Confining the equilibrium size of ¹Ag in two electrons on charges 1, 1, 1/3, 1 and 1/3 (centred square)

Two electrons move in the continuum around fixed point charges: X(2), X(3), X(4) and X(5) go round a square, at a distance R from X(1) at its centre. In atomic units Ĥ = h₁ + h₂ + 1/r₁₂ + C/R, with h = −∇²/2 − 1/r_X(1) − 1/r_X(2) − (1/3)/r_X(3) − 1/r_X(4) − (1/3)/r_X(5). Here C/R is the centres' exact repulsion, so C is 2·(1/3)/1 + 2·1/1 + 4·(1/3)/1.414 + (1/9)/2 + 1/2 ≈ 4.165. The point group is D2h, with X(1) at (0, 0, 0)R, X(2) at (1.00, 0, 0)R and X(3) at (0, 1.00, 0)R and the others placed by symmetry. E(R) is the lowest level in ¹Ag (totally symmetric). Where is its minimum, with the shape held fixed?

Bounds are rounded outwards (lower ones down, upper ones up), C is rounded down in the bound for small R, and each chord's constant term comes from its rounded slope. Gaps and percentages come from the printed numbers, and the gaps are rounded up.

At each size, h is replaced by certified lower bounds on its levels, and 1/r₁₂ by the smaller (Q r₁₂ Q)⁻¹ on a set Q of orbital pairs. That is Bazley's lower bound on E, and it also gives a ρ below the next level. A normalized ψ of K correlated Gaussians gives the upper bound λ, with residual r = (Ĥ − λ)ψ. For a shift c that makes Ĥ + c positive, (Ĥ − E)(Ĥ − ρ)/(Ĥ + c) ≥ 0. This weighted form of Temple's inequality puts E within the gap μ(ρ + c)/(ρ − λ) of λ, for a certified μ ≥ ⟨r|(Ĥ + c)⁻¹|r⟩, rounded up far enough to cover the rounding of λ. An uncertified scan with a small basis locates the well and guides the choice of sizes. At R = 2.15, where ρ = −0.495 and c = 3.363:

K | λ | weighted gap
8 | −0.9998 | 0.0172·2.868/0.5048 ≤ 0.0978
16 | −1.0061 | 0.00403·2.868/0.5111 ≤ 0.0227
32 | −1.00753 | 0.000765·2.868/0.51253 ≤ 0.00429
64 | −1.007805 | 9.35×10⁻⁵·2.868/0.512805 ≤ 0.000523
128 | −1.0078370 | 9.05×10⁻⁶·2.868/0.5128370 ≤ 0.0000507
256 | −1.00784008 | 1.10×10⁻⁶·2.868/0.51284008 ≤ 0.00000616

The well's lowest upper bound is U = −1.00784008, at R = 2.15. Other sizes, each with its own c, can do with fewer Gaussians where they lie well above that:

R | Bazley | ρ | K | λ | weighted gap | best lower bound L | seconds
1 | −0.6361 | 0.708 | 8 | −0.5926 | 0.0155·5.143/1.3006 ≤ 0.0613 | −0.6361 | 7.0
1.75 | −1.0074 | −0.261 | 64 | −0.989616 | 8.92×10⁻⁵·3.259/0.728616 ≤ 0.000399 | −0.990015 | 18
2.02 | −1.0219 | −0.435 | 128 | −1.0064633 | 8.48×10⁻⁶·3.004/0.5714633 ≤ 0.0000446 | −1.0065079 | 43
2.108 | −1.0222 | −0.477 | 256 | −1.00773581 | 1.16×10⁻⁶·2.848/0.53073581 ≤ 0.00000623 | −1.00774204 | 120
2.131 | −1.0219 | −0.487 | 256 | −1.00782918 | 1.08×10⁻⁶·2.859/0.52082918 ≤ 0.00000593 | −1.00783511 | 130
2.15 | −1.0217 | −0.495 | 256 | −1.00784008 | 1.10×10⁻⁶·2.868/0.51284008 ≤ 0.00000616 | −1.00784624 | 160
2.157 | −1.0216 | −0.499 | 256 | −1.00782964 | 1.20×10⁻⁶·2.871/0.50882964 ≤ 0.00000678 | −1.00783642 | 120
2.18 | −1.0217 | −0.508 | 256 | −1.00774303 | 1.20×10⁻⁶·2.882/0.49974303 ≤ 0.00000693 | −1.00774996 | 120
2.26 | −1.0201 | −0.539 | 128 | −1.0068726 | 9.12×10⁻⁶·2.719/0.4678726 ≤ 0.0000531 | −1.0069257 | 38
2.55 | −1.0100 | −0.628 | 64 | −0.998513 | 0.000101·2.639/0.370513 ≤ 0.000720 | −0.999233 | 15
3.5 | −0.9624 | −0.762 | 32 | −0.9562 | 0.000951·2.548/0.1942 ≤ 0.0125 | −0.9624 | 7.0
5.1 | −0.9270 | −0.852 | 16 | −0.9199 | 0.00434·2.692/0.0679 ≤ 0.1721 | −0.9270 | 14
5.5 | −0.9252 | −0.868 | 128 | −0.921042 | 5.58×10⁻⁶·2.715/0.053042 ≤ 0.000286 | −0.921328 | 42
5.9 | −0.9337 | −0.891 | 64 | −0.92155 | 5.35×10⁻⁵·2.744/0.03055 ≤ 0.00481 | −0.92636 | 22
9 | −0.9479 | −0.928 | 16 | −0.9415 | 0.000785·2.95/0.0135 ≤ 0.1716 | −0.9479 | 17

Scaling lengths by R turns R²Ĥ into a kinetic energy plus R times a fixed potential, so R²E is concave and lies above its chords. Between sizes a and b, R²(E − U) is therefore at least its own chord less |U|(R − a)(b − R). Give each size with L > U the reach w = R√((L − U)/|U|), rounded down. By Cauchy–Schwarz, E stays above U between two sizes whose reaches add up to more than the step between them:

R | L − U | w | w + next w, against the step
1 | 0.37174008 | 0.607 | 0.839 > 0.75
1.75 | 0.01782508 | 0.232 | 0.3054 > 0.27
2.02 | 0.00133218 | 0.0734 | 0.0941 > 0.088
2.108 | 0.00009804 | 0.0207 | 0.02543 > 0.023
2.131 | 0.00000497 | 0.00473 | —
2.15 | −0.00000616 | no reach | —
2.157 | 0.00000366 | 0.00411 | 0.02471 > 0.023
2.18 | 0.00009012 | 0.0206 | 0.0886 > 0.08
2.26 | 0.00091438 | 0.068 | 0.303 > 0.29
2.55 | 0.00860708 | 0.235 | 0.978 > 0.95
3.5 | 0.04544008 | 0.743 | 2.183 > 1.6
5.1 | 0.08084008 | 1.44 | 3.05 > 0.4
5.5 | 0.08651208 | 1.61 | 3.28 > 0.4
5.9 | 0.08148008 | 1.67 | 3.86 > 3.1
9 | 0.05994008 | 2.19 | —

For small R, uniting the centres and dropping the electrons' repulsion (1s², charge 11/3) gives E ≥ −121/9 + 4.165/R, which is at least 0.43 up to R = 0.3. Its reach there is 0.358, and 0.965 > 0.7 joins it to R = 1. Over R ≤ 9, then, E is lowest between R = 2.131 and 2.157 (±0.61%), which proves a local minimum. The chords there, rounded down to R²E ≥ 4.62331808 − 4.31724992R and 4.65990428 − 4.33426676R, keep E above −1.0078610 and −1.0078463, so that minimum is in [−1.0078610, −1.00784008]. E is at least −0.921328 at R = 5.5 and down to −0.9415 or less at 9, so a barrier separates the well from the latter size. Scaling a trial function of kinetic energy T from its own size a gives E(R) ≤ T(a/R)² + (λ − T)(a/R). That is weakest between R = 5.9 and 9, where T = 0.9394 and 0.9982, and keeps E below −0.885 all the way. So the barrier is between 0.08651208 and 0.1228610 high. The minimum is between 0.00784008 and 0.0078610 below separated centres with one 1s electron on a charge 1 and one 1s electron on another charge 1 (−1/2 − 1/2 = −1), a depth known to ±0.13%. Other ways of breaking up, or of changing shape, may lie lower. Bazley's bounds alone first exceed U at R = 1.75 and 3.5, going outwards.